A sum of squares for a p-wave superconductor on a tetrahedron

The c are fermion operators, and n = c†c. The number of particles is free. Enclose the lowest eigenvalue E₀ of
  (a) H = (c₂c₁ + c₃c₁ + c₄c₁ + c₃c₂ + c₄c₂ + c₄c₃ − c†₁c₂ − c†₁c₃ − c†₁c₄ − c†₂c₃ − c†₂c₄ − c†₃c₄ + h.c.)
  (b) H = (2c₂c₁ + 2c₃c₁ + 2c₄c₁ + 2c₃c₂ + 2c₄c₂ + 2c₄c₃ − c†₁c₂ − c†₁c₃ − c†₁c₄ − c†₂c₃ − c†₂c₄ − c†₃c₄ + h.c.)

Bounds are rounded outwards (lower ones down, upper ones up). Unless stated otherwise, percentages come from the rounded numbers as printed.

(a) The aim is to write the energy as a constant plus squares A†A, whose means cannot be negative. H is unchanged by complex conjugation. Average the ground state over the group that this generates, and write ≃ between operators that then have equal means. Then H ≃ 2c₂c₁ + 2c₃c₁ + 2c₄c₁ + 2c₃c₂ + 2c₄c₂ + 2c₄c₃ − 2c†₁c₂ − 2c†₁c₃ − 2c†₁c₄ − 2c†₂c₃ − 2c†₂c₄ − 2c†₃c₄. Take
  A₁ = 3c₃ − 2c₄ + c†₃ + 2c†₄
    A₁†A₁ = 5 + 8n₃ + (8c₄c₃ − 8c†₃c₄ + h.c.) ≃ 5 + 8n₃ + 16c₄c₃ − 16c†₃c₄
  A₂ = 3c₁ + 2c₂ − 2c₃ − 3c₄ + 3c†₁ + 4c†₂ + 4c†₃ + 3c†₄
    A₂†A₂ = 50 − 12n₂ − 12n₃ + (6c₂c₁ + 18c₃c₁ + 18c₄c₁ + 16c₃c₂ + 18c₄c₂ + 6c₄c₃ − 6c†₁c₂ − 18c†₁c₃ − 18c†₁c₄ − 20c†₂c₃ − 18c†₂c₄ − 6c†₃c₄ + h.c.) ≃ 50 − 12n₂ − 12n₃ + 12c₂c₁ + 36c₃c₁ + 36c₄c₁ + 32c₃c₂ + 36c₄c₂ + 12c₄c₃ − 12c†₁c₂ − 36c†₁c₃ − 36c†₁c₄ − 40c†₂c₃ − 36c†₂c₄ − 12c†₃c₄
  A₃ = 2c₁ − 3c₂ + 2c†₁ + c†₂
    A₃†A₃ = 5 + 8n₂ + (8c₂c₁ − 8c†₁c₂ + h.c.) ≃ 5 + 8n₂ + 16c₂c₁ − 16c†₁c₂
Let W = 3A₁†A₁ + 2A₂†A₂ + 3A₃†A₃, and compare it with the energy term by term:
operator | coefficient in W | in 36H
c†₁c₂ | 2·(−12) + 3·(−16) = −72 | −72
c†₁c₃ | 2·(−36) = −72 | −72
c†₁c₄ | 2·(−36) = −72 | −72
c†₂c₃ | 2·(−40) = −80 | −72
c†₂c₄ | 2·(−36) = −72 | −72
c†₃c₄ | 3·(−16) + 2·(−12) = −72 | −72
c₂c₁ | 2·12 + 3·16 = 72 | 72
c₃c₁ | 2·36 = 72 | 72
c₄c₁ | 2·36 = 72 | 72
c₃c₂ | 2·32 = 64 | 72
c₄c₂ | 2·36 = 72 | 72
c₄c₃ | 3·16 + 2·12 = 72 | 72
n₃ | 3·8 + 2·(−12) = 0 | 0
n₂ | 2·(−12) + 3·8 = 0 | 0
1 | 3·5 + 2·50 + 3·5 = 130 | 0
So 36H ≃ W − 130 + 8c₃c₂ + 8c†₂c₃. As ⟨W⟩ ≥ 0 and products of n's have means in [0, 1] and the other terms in [−½, ½], E₀ ≥ (−130 − 4 − 4)/36 = −23/6 ≥ −3.8334.

For an upper bound, take the state (unnormalized; a ket lists its sites' occupations, and its own creation operators stand in the order of those sites):
  5|1000⟩ + 3|0100⟩ + 3|0010⟩ + 5|0001⟩ − 2|1110⟩ − 3|1101⟩ − 3|1011⟩ − 2|0111⟩ on sites 1, 2, 3 and 4, with ⟨c†₁c₂⟩ = ⟨c†₃c₄⟩ = 21/94, ⟨c†₁c₃⟩ = ⟨c†₂c₄⟩ = 9/94, ⟨c†₁c₄⟩ = 29/94, ⟨c†₂c₃⟩ = ⟨c₄c₁⟩ = 9/47, ⟨c₂c₁⟩ = ⟨c₄c₃⟩ = −21/94, ⟨c₃c₁⟩ = ⟨c₄c₂⟩ = −9/94, ⟨c₃c₂⟩ = −10/47
This gives −4·(21/94) − 4·(9/94) − 2·(29/94) − 2·(9/47) = −107/47 from the hopping and 4·(−21/94) + 4·(−9/94) + 2·(9/47) + 2·(−10/47) = −62/47 from the pairing. So ⟨H⟩ = −169/47 ≤ −3.5957.

Hence −3.8334 ≤ E₀ ≤ −3.5957, a gap of 6.6% of the energy that the trial state gains by hopping and pairing (3.596). Numerically (uncertified) E₀ ≈ −3.6039, so the lower bound has 97% of the slack. Of the unrounded lower bound's slack in the ground state, in shares rounded to add up, the squares in turn hold 4%, under 1%, 3%, and the leftover terms 93%.

(b) Average as before. Then H ≃ 4c₂c₁ + 4c₃c₁ + 4c₄c₁ + 4c₃c₂ + 4c₄c₂ + 4c₄c₃ − 2c†₁c₂ − 2c†₁c₃ − 2c†₁c₄ − 2c†₂c₃ − 2c†₂c₄ − 2c†₃c₄. Take
  A₁ = 11c₁ − 11c₄ + 8c†₁ + 10c†₂ + 10c†₃ + 8c†₄
    A₁†A₁ = 328 + 57n₁ − 100n₂ − 100n₃ + 57n₄ + (110c₂c₁ + 110c₃c₁ + 176c₄c₁ + 110c₄c₂ + 110c₄c₃ − 80c†₁c₂ − 80c†₁c₃ − 185c†₁c₄ − 100c†₂c₃ − 80c†₂c₄ − 80c†₃c₄ + h.c.) ≃ 328 + 57n₁ − 100n₂ − 100n₃ + 57n₄ + 220c₂c₁ + 220c₃c₁ + 352c₄c₁ + 220c₄c₂ + 220c₄c₃ − 160c†₁c₂ − 160c†₁c₃ − 370c†₁c₄ − 200c†₂c₃ − 160c†₂c₄ − 160c†₃c₄
  A₂ = c₁ + 4c₂ − c₃ − 2c₄ − c†₁ + c†₂ + 3c†₃ + 2c†₄
    A₂†A₂ = 15 + 15n₂ − 8n₃ + (5c₂c₁ + 2c₃c₁ + 13c₃c₂ + 10c₄c₂ + 4c₄c₃ + 5c†₁c₂ + 2c†₁c₃ − 7c†₂c₃ − 10c†₂c₄ − 4c†₃c₄ + h.c.) ≃ 15 + 15n₂ − 8n₃ + 10c₂c₁ + 4c₃c₁ + 26c₃c₂ + 20c₄c₂ + 8c₄c₃ + 10c†₁c₂ + 4c†₁c₃ − 14c†₂c₃ − 20c†₂c₄ − 8c†₃c₄
  A₃ = 3c₁ − 3c₂ − 9c₃ + 6c†₁ + 6c†₂ − 5c†₄
    A₃†A₃ = 97 − 27n₁ − 27n₂ + 81n₃ − 25n₄ + (36c₂c₁ + 54c₃c₁ − 15c₄c₁ + 54c₃c₂ + 15c₄c₂ + 45c₄c₃ − 45c†₁c₂ − 27c†₁c₃ + 30c†₁c₄ + 27c†₂c₃ + 30c†₂c₄ + h.c.) ≃ 97 − 27n₁ − 27n₂ + 81n₃ − 25n₄ + 72c₂c₁ + 108c₃c₁ − 30c₄c₁ + 108c₃c₂ + 30c₄c₂ + 90c₄c₃ − 90c†₁c₂ − 54c†₁c₃ + 60c†₁c₄ + 54c†₂c₃ + 60c†₂c₄
Let W = A₁†A₁ + 10A₂†A₂ + 2A₃†A₃:
operator | in W | in 120H
c†₁c₂ | −160 + 10·10 + 2·(−90) = −240 | −240
c†₁c₃ | −160 + 10·4 + 2·(−54) = −228 | −240
c†₁c₄ | −370 + 2·60 = −250 | −240
c†₂c₃ | −200 + 10·(−14) + 2·54 = −232 | −240
c†₂c₄ | −160 + 10·(−20) + 2·60 = −240 | −240
c†₃c₄ | −160 + 10·(−8) = −240 | −240
c₂c₁ | 220 + 10·10 + 2·72 = 464 | 480
c₃c₁ | 220 + 10·4 + 2·108 = 476 | 480
c₄c₁ | 352 + 2·(−30) = 292 | 480
c₃c₂ | 10·26 + 2·108 = 476 | 480
c₄c₂ | 220 + 10·20 + 2·30 = 480 | 480
c₄c₃ | 220 + 10·8 + 2·90 = 480 | 480
n₁ | 57 + 2·(−27) = 3 | 0
n₄ | 57 + 2·(−25) = 7 | 0
n₂ | −100 + 10·15 + 2·(−27) = −4 | 0
n₃ | −100 + 10·(−8) + 2·81 = −18 | 0
1 | 328 + 10·15 + 2·97 = 672 | 0
So 120H ≃ W − 672 − 3n₁ + 4n₂ + 18n₃ − 7n₄ + 16c₂c₁ + 4c₃c₁ + 188c₄c₁ + 4c₃c₂ − 12c†₁c₃ + 10c†₁c₄ − 8c†₂c₃. Thus E₀ ≥ (−672 − 3 − 7 − 8 − 2 − 94 − 2 − 6 − 5 − 4)/120 = −803/120 ≥ −6.6917.

For an upper bound, take the state:
  5|0000⟩ − 3|1100⟩ − 2|1010⟩ − 4|1001⟩ − 2|0110⟩ − 2|0101⟩ − 3|0011⟩ + 3|1111⟩ on sites 1, 2, 3 and 4, with ⟨c†₁c₂⟩ = ⟨c†₂c₃⟩ = ⟨c†₃c₄⟩ = 3/20, ⟨c†₁c₃⟩ = ⟨c†₂c₄⟩ = 3/40, ⟨c†₁c₄⟩ = −3/20, ⟨c₂c₁⟩ = ⟨c₄c₃⟩ = −3/10, ⟨c₃c₁⟩ = ⟨c₄c₂⟩ = −1/20, ⟨c₄c₁⟩ = −13/40, ⟨c₃c₂⟩ = −11/40
This gives −6·(3/20) − 4·(3/40) − 2·(−3/20) = −9/10 from the hopping and 8·(−3/10) + 8·(−1/20) + 4·(−13/40) + 4·(−11/40) = −26/5 from the pairing. So ⟨H⟩ = −61/10 = −6.1.

Hence −6.6917 ≤ E₀ ≤ −6.1, a gap of 9.7% of the energy that the trial state gains by hopping and pairing (6.1). Numerically E₀ ≈ −6.1281, so the lower bound has 95% of the slack. The squares hold 1%, 7%, 4%, and the leftover terms 88%.